Weighted clusters for the spin-1 bilinear-biquadratic model on a bond-depleted body-centred cubic lattice, J = (−1, −0.5), b = 2

Spins 1 sit on an infinite body-centred cubic lattice with 1/4 of its bonds removed. Its 3D cell has two sites (A, B), and B(0,0,1) is B shifted by (0,0,1) cells. Each cell's six bonds form two symmetry classes:
class 1, J₁ = −1: A–B, A–B(0,0,1), A–B(−1,−1,0), A–B(−1,−1,1) (making sheets)
class 2, J₂ = −0.5: A–A(1,0,0), A–A(0,1,0) (making sheets)
H = Σ J [Sᵢ·Sⱼ + b (Sᵢ·Sⱼ)²] counts each bond once, with b = 2 and ħ = 1. Bound the ground-state energy per site, e.

Bounds are rounded outwards (lower ones down, upper ones up), and a tiny safety margin can shift even round values. Gaps and percentages come from the printed numbers.

Let c₁, c₂ be the means of ⟨S·S⟩ over each class and q₁, q₂ those of ⟨(S·S)²⟩ over each class. Then e = −2c₁ − 0.5 c₂ − 4q₁ − q₂. One bond has S·S = −2, −1, 1 at total spin 0, 1, 2, with levels −6, −1, −3 in class 1; −3, −0.5, −1.5 in class 2. Term by term, e ≥ −2 × 6 − 3 = −15.0000.

Any state bounds e from above. These repeat a unit along the given cell vectors, perhaps with commuting or disjoint gates on top, so that interval arithmetic can evaluate them on the infinite lattice.
optimized unit | repeated by | e ≤
two unentangled spins | (1,0,0) (0,1,0) (0,0,1) | −10 + 10⁻⁶
two 9-site clusters | (2,1,−1) (1,2,1) (1,−1,1) | −10.1830
one 10-site cluster joined by two 3-site and two 2-site gates | (1,2,1) (1,1,−1) (1,−1,0) | −10.2472

For Anderson's cluster bound, spread one cell's total couplings, −4 for c₁, −1 for c₂, −8 for q₁ and −2 for q₂, over the matching terms in a cluster, to make an operator W. Averaged over its symmetry copies, ⟨W⟩ = 2e in the ground state, so e ≥ λ/2 for its lowest eigenvalue λ. The weights can be tuned, and other terms added with weights that cancel over equivalent places, since neither changes that average. These are five of 33 clusters tried with tuned weights, each the best trade-off of bound and simplicity in its size range, except IV, picked as a weaker contrast:
I, a square with one of its 18 neighbours: A, B, A(1,1,0), A(1,0,0), B(0,0,1)
II, a class-1 bond with four of its ten neighbours: A, B, A(1,1,0), A(0,0,−1), A(1,0,0), A(0,1,0)
III, a square with four of its 18 neighbours: A, B, A(1,1,0), A(1,0,0), A(0,1,0), B(0,0,1), A(0,0,−1), A(1,1,−1)
IV, a class-2 square with four of its 22 neighbours: A, A(1,0,0), A(1,1,0), A(0,1,0), B(1,1,0), B(−1,−1,0), B(1,1,1), B(−1,−1,1)
V, a class-1 square with six of its 14 neighbours: A, B, A(1,1,0), B(0,0,1), A(1,0,0), A(0,1,0), B(1,1,0), B(−1,−1,0), A(0,0,−1), A(1,1,−1)

The table has certified lower bounds on e, with the number of free weights in brackets. The gap is from a row's best bound to the best trial state's energy, relative to 3.5805, that state's depth below the infinite-temperature energy −20/3.
cluster | sites | bonds by class | equal weights | tuned weights | added pair terms | added four-site terms | gap | seconds
I | 5 | 4+2 | −11.3737 | none free | none free | none free | 31% | <0.1
II | 6 | 3+4 | −11.3155 | −11.2998 (6) | none free | −11.2998 (9) | 29% | 0.2
III | 8 | 6+4 | −11.0204 | −10.8980 (4) | −10.8954 (8) | −10.8954 (16) | 18% | 1
IV | 8 | 4+4 | −11.5320 | none free | none free | none free | 36% | 0.1
V | 10 | 10+4 | −10.9671 | −10.7425 (8) | −10.7355 (14) | not run | 14% | 15
On V, tuned weights close 31% of the gap from −10.9671 and added pair terms 0.97%. The 6 sites of II beat the 8 of IV by 0.2322.

Number the sites of V from 1 to 10. Each row's terms share its weight evenly.
for | terms | equal weight | mean in a ground state of that W | tuned weight
c₁ | 1–2, 2–3 | −0.8 | −0.345 | −4.61
c₁ | 1–4, 3–4 | −0.8 | −0.517 | 0.68
c₁ | 1–8, 3–7 | −0.8 | −0.393 | −0.25
c₁ | 2–9, 2–10 | −0.8 | −0.473 | −0.39
c₁ | 7–10, 8–9 | −0.8 | −1.155 | 0.57
c₂ | 1–5, 1–6, 3–5, 3–6 | −1 | −0.349 | −1
q₁ | 1–2, 2–3 | −1.6 | 2.261 | −6.02
q₁ | 1–4, 3–4 | −1.6 | 2.478 | −0.07
q₁ | 1–8, 3–7 | −1.6 | 2.262 | −0.91
q₁ | 2–9, 2–10 | −1.6 | 2.341 | −1.5
q₁ | 7–10, 8–9 | −1.6 | 3.129 | 0.5
q₂ | 1–5, 1–6, 3–5, 3–6 | −2 | 2.318 | −2
Equal weights let q₁ be 2.261 on 1–2 but 3.129 on the equivalent 7–10. Tuning gives these two terms the weights −3.0 and 0.25, and both means become 2.368 in a mixture of the tuned W's lowest states. For total Sᶻ = 0, 1, 2, 3, 4, W's lowest levels are −21.4860, −21.4860, −21.4860, −21.3521, −21.1448, and no other sector goes below the least of them. With these rounded weights, interval Cholesky factorization proves W ≥ −21.4861, so e ≥ −10.7431. The table's −10.7425 comes from a separate certificate, with the weights tuned to seven decimals.

That optimum still tells apart operators that the lattice makes equivalent. Added terms equalize the set below, the best of up to four tried, using one of the six further free weights.
added terms | mean beforehand | weight
(S·S)² on 1–7, 3–8 | 1.988 | −0.07
(S·S)² on 7–9, 8–10 | 2.251 | 0.07
The twelve earlier weights are now −4.97, 0.63, −0.35, 0.29, 0.4, −1, −6.33, −0.19, −1.06, −0.8, 0.38, −2. With this rounding, W ≥ −21.4768, so e ≥ −10.7384, a gain of 0.0047. The table's −10.7355 comes from a separate certificate, with all 14 free weights tuned to seven decimals.

The best lower bound is the table's entry for V with added pair terms, whose certificate isn't printed. So −10.7355 ≤ e ≤ −10.2472, which is 0.2472 to 0.7355 below the unentangled state's −10. Diagonalizing 12 sites with periods (2,0,−1) (1,2,0) (1,0,1) gives an uncertified −10.5919.
uncertified mean | optimum of cluster V | best trial state | difference × coefficient in e
c₁ | −0.4082 | −0.2403 | −0.3358
c₂ | −0.2599 | 0.0000 | −0.1300
q₁ | 2.3630 | 2.1984 | 0.6584
q₂ | 2.2298 | 1.9344 | 0.2954
The last column adds up to 0.4880, which differs from cluster V's gap of 0.4883 as its optimum's means are only approximate.

Retuning cluster III, without added terms, at other values of b gives these bounds, beside its uncertified means:
b | e ≥ | c₁ | c₂ | q₁ | q₂
0.5 | −3.7501 | 1.00 | 1.00 | 1.00 | 1.00
1 | −5.0001 | 0.21 | 0.21 | 1.79 | 1.79
1.5 | −7.9149 | −0.41 | −0.28 | 2.39 | 2.27
2.5 | −13.9232 | −0.53 | −0.45 | 2.44 | 2.38
3 | −16.9752 | −0.57 | −0.50 | 2.46 | 2.41
4 | −23.1266 | −0.64 | −0.58 | 2.48 | 2.44
Used as a trial state at another b, the original ground state has energy e + (−2q₁ − 0.5 q₂)(b − 2), which can't be below that row's bound. Since e ≤ −10.2472, b = 4 gives 2q₁ + 0.5 q₂ ≤ (−23.1266 + 10.2472)/(−2) ≤ 6.440 and b = 1 gives 2q₁ + 0.5 q₂ ≥ (−5.0001 + 10.2472)/1 ≥ 5.247.